Order of two Bloch levels at X in a tetragonal lattice with space group P4₂cm

A particle in the infinite continuum has H = −∇² + V, with

V = −0.2 C₁ + 0.4 C₂ + 0.2 C₃
C₁ = cos x + cos y
C₂ = sin x sin y cos z
C₃ = sin 2z

The coordinates are the phases bᵢ·r of the cell's reciprocal basis, so ∇² = ∂x² + ∂y² + 0.75∂z², with energies in units of ħ²b₁²/2m. Reciprocal vectors G = (h, j, l) have integer entries, and |G|² = h² + j² + 0.75l².

At Bloch vector k = (1/2, 0, 0), sector A is even under (x, y, z) → (x, −y, z + π), and odd under (−x, y, z + π). Sector B is even under (−x, y, z + π) and (x, −y, z + π). Bound their lowest levels, E_A and E_B, and Δ = E_B − E_A.

Bounds are rounded outwards (lower ones down, upper ones up). Percentages, and bounds on Δ for this V, come from the printed numbers.

Term by term V ≥ −(0.2×2 + 0.4×1 + 0.2×1) = −1, and subdividing the cell proves V ≥ v = −0.638.

Sector A has symmetrized waves of kinetic energy 0.25, 1.25, 2, …, of which eleven are needed.

function | kinetic energy t | mean square
f₁ = sin(x/2) | 0.25 | 1/2
f₂ = sin(x/2) cos y | 1.25 | 1/4
f₃ = cos(x/2) sin y cos z | 2 | 1/8
f₄ = sin(3x/2) | 2.25 | 1/2
f₅ = sin(3x/2) cos y | 3.25 | 1/4
f₆ = sin(x/2) sin 2z | 3.25 | 1/4
f₇ = cos(3x/2) sin y cos z | 4 | 1/8
f₈ = sin(x/2) cos 2y | 4.25 | 1/4
f₉ = sin(x/2) cos y sin 2z | 4.25 | 1/8
f₁₀ = cos(x/2) sin 2y cos z | 5 | 1/8
f₁₁ = cos(3x/2) sin 2y cos z | 7 | 1/8

C₁f₁ = −(1/2) f₁ + f₂ + (1/2) f₄
C₂f₁ = (1/2) f₃ − (1/2) f₇
C₃f₁ = f₆
Vf₁ = 0.1 f₁ − 0.2 f₂ + 0.2 f₃ − 0.1 f₄ + 0.2 f₆ − 0.2 f₇
C₁f₂ = (1/2) f₁ − (1/2) f₂ + (1/2) f₅ + (1/2) f₈
C₂f₂ = (1/4) f₁₀ − (1/4) f₁₁
C₃f₂ = f₉
Vf₂ = −0.1 f₁ + 0.1 f₂ − 0.1 f₅ − 0.1 f₈ + 0.2 f₉ + 0.1 f₁₀ − 0.1 f₁₁

So f₁ has energy θ = 0.25 + 0.1 = 0.35, and squared couplings (after normalization) w₂ = 0.2²/2 = 0.02, w₃ = 0.2²/4 = 0.01, w₄ = 0.1² = 0.01, w₆ = 0.2²/2 = 0.02 and w₇ = 0.2²/4 = 0.01. Orthogonal to f₁ and f₂, H ≥ t + v ≥ 2 − 0.638 = 1.362. So E = 0.3016 is a lower bound if the Schur complement of H − E on f₁ and f₂ is nonnegative. Each other function lowers that by at most the product of its couplings over t + v − E, which leaves 1/2 × [[a, b], [b, c]], with
a = 0.0484 − 0.01/1.0604 − 0.01/1.3104 − 0.02/2.3104 − 0.01/3.0604 ≥ 0.01941
c = 0.5242 − 0.005/2.3104 − 0.015/3.3104 − 0.0025/4.0604 − 0.0025/6.0604 ≥ 0.51647
b = −0.1
As a > 0 and ac ≥ b², E_A ≥ 0.3016. From above, f₁ + u f₂ has energy (0.35 − 0.2 u + 0.675 u²)/(1 + 0.5 u²), and u = 0.2 gives E_A ≤ 0.3304.

Sector B starts at t = 0.25, 1.25, 2, …, of which eleven are needed.

function | t | mean square
g₁ = cos(x/2) | 0.25 | 1/2
g₂ = cos(x/2) cos y | 1.25 | 1/4
g₃ = sin(x/2) sin y cos z | 2 | 1/8
g₄ = cos(3x/2) | 2.25 | 1/2
g₅ = cos(3x/2) cos y | 3.25 | 1/4
g₆ = cos(x/2) sin 2z | 3.25 | 1/4
g₇ = sin(3x/2) sin y cos z | 4 | 1/8
g₈ = cos(x/2) cos 2y | 4.25 | 1/4
g₉ = cos(x/2) cos y sin 2z | 4.25 | 1/8
g₁₀ = sin(x/2) sin 2y cos z | 5 | 1/8
g₁₁ = sin(3x/2) sin 2y cos z | 7 | 1/8

C₁g₁ = (1/2) g₁ + g₂ + (1/2) g₄
C₂g₁ = (1/2) g₃ + (1/2) g₇
C₃g₁ = g₆
Vg₁ = −0.1 g₁ − 0.2 g₂ + 0.2 g₃ − 0.1 g₄ + 0.2 g₆ + 0.2 g₇
C₁g₂ = (1/2) g₁ + (1/2) g₂ + (1/2) g₅ + (1/2) g₈
C₂g₂ = (1/4) g₁₀ + (1/4) g₁₁
C₃g₂ = g₉
Vg₂ = −0.1 g₁ − 0.1 g₂ − 0.1 g₅ − 0.1 g₈ + 0.2 g₉ + 0.1 g₁₀ + 0.1 g₁₁

Here θ = 0.25 − 0.1 = 0.15, and w₂ = 0.2²/2 = 0.02, w₃ = 0.2²/4 = 0.01, w₄ = 0.1² = 0.01, w₆ = 0.2²/2 = 0.02 and w₇ = 0.2²/4 = 0.01. Keeping g₁ and g₂, with E = 0.1049 below 2 − 0.638:
a = 0.0451 − 0.01/1.2571 − 0.01/1.5071 − 0.02/2.5071 − 0.01/3.2571 ≥ 0.01946
c = 0.52255 − 0.005/2.5071 − 0.015/3.5071 − 0.0025/4.2571 − 0.0025/6.2571 ≥ 0.51529
b = −0.1
As a > 0 and ac ≥ b², E_B ≥ 0.1049. From above, g₁ + u g₂ has energy (0.15 − 0.2 u + 0.575 u²)/(1 + 0.5 u²), and u = 0.2 gives E_B ≤ 0.1304.

So far −0.2255 ≤ Δ ≤ −0.1712, which already puts B lower. Now let P project on a sector's n functions of least kinetic energy, listed above or not. Ritz's upper bound ignores the rest. Schur's lower bound keeps the couplings to them, but lowers V to −0.638 among them. Aronszajn's lowers W = V + 0.638 ≥ 0 to WP(PWP)⁻¹PW, and also bounds the second level, which Temple's inequality needs.

sector | n | Ritz (upper) | Schur | Aronszajn | Temple | (upper − best lower)/splitting | time
A | 1 | 0.350 | 0.264 | 0.271 | 0.141 | 40% | 5 ms
A | 4 | 0.325 | 0.304 | 0.304 | 0.284 | 11% | 5 ms
A | 10 | 0.30948 | 0.30908 | 0.30909 | 0.30794 | 0.20% | 5 ms
A | 23 | 0.309172 | 0.309136 | 0.309137 | 0.308921 | 0.018% | 7 ms
A | 54 | 0.30913975 | 0.30913952 | 0.30913952 | 0.30913711 | 0.00012% | 12 ms
B | 1 | 0.150 | 0.086 | 0.092 | 0.017 | 29% | 5 ms
B | 4 | 0.126 | 0.108 | 0.108 | 0.086 | 9.1% | 5 ms
B | 10 | 0.11189 | 0.11154 | 0.11155 | 0.11051 | 0.17% | 5 ms
B | 23 | 0.111612 | 0.111585 | 0.111585 | 0.111415 | 0.014% | 7 ms
B | 54 | 0.11158752 | 0.11158727 | 0.11158727 | 0.11158462 | 0.00013% | 12 ms

Hence −0.19755248 ≤ Δ ≤ −0.19755200, and B is lower. Among all the levels at this k (uncertified), E_A is band 2 and E_B is band 1.

First-order perturbation theory gives Δ = −0.2. Second order gives 0.35 − 0.02/1 − 0.01/1.75 − 0.01/2 − 0.02/3 − 0.01/3.75 ≈ 0.30995 for A, which is provably too high, by about 0.41% of |Δ|. For B it gives 0.15 − 0.02/1 − 0.01/1.75 − 0.01/2 − 0.02/3 − 0.01/3.75 ≈ 0.10995, which is provably too low, by about 0.83% of |Δ|.

By Hellmann–Feynman, ⟨C⟩ is a level's slope in that term's amplitude. The means in the converged states are uncertified, and the last column is proved.

term | mean in f₁ | in state A | in g₁ | in state B | Δ without the term
C₁ | −1/2 | −0.25 | 1/2 | 0.73 | [−0.000001, 0.000001]
C₂ | 0 | −0.05 | 0 | −0.04 | [−0.200, −0.199]
C₃ | 0 | −0.07 | 0 | −0.07 | [−0.198, −0.197]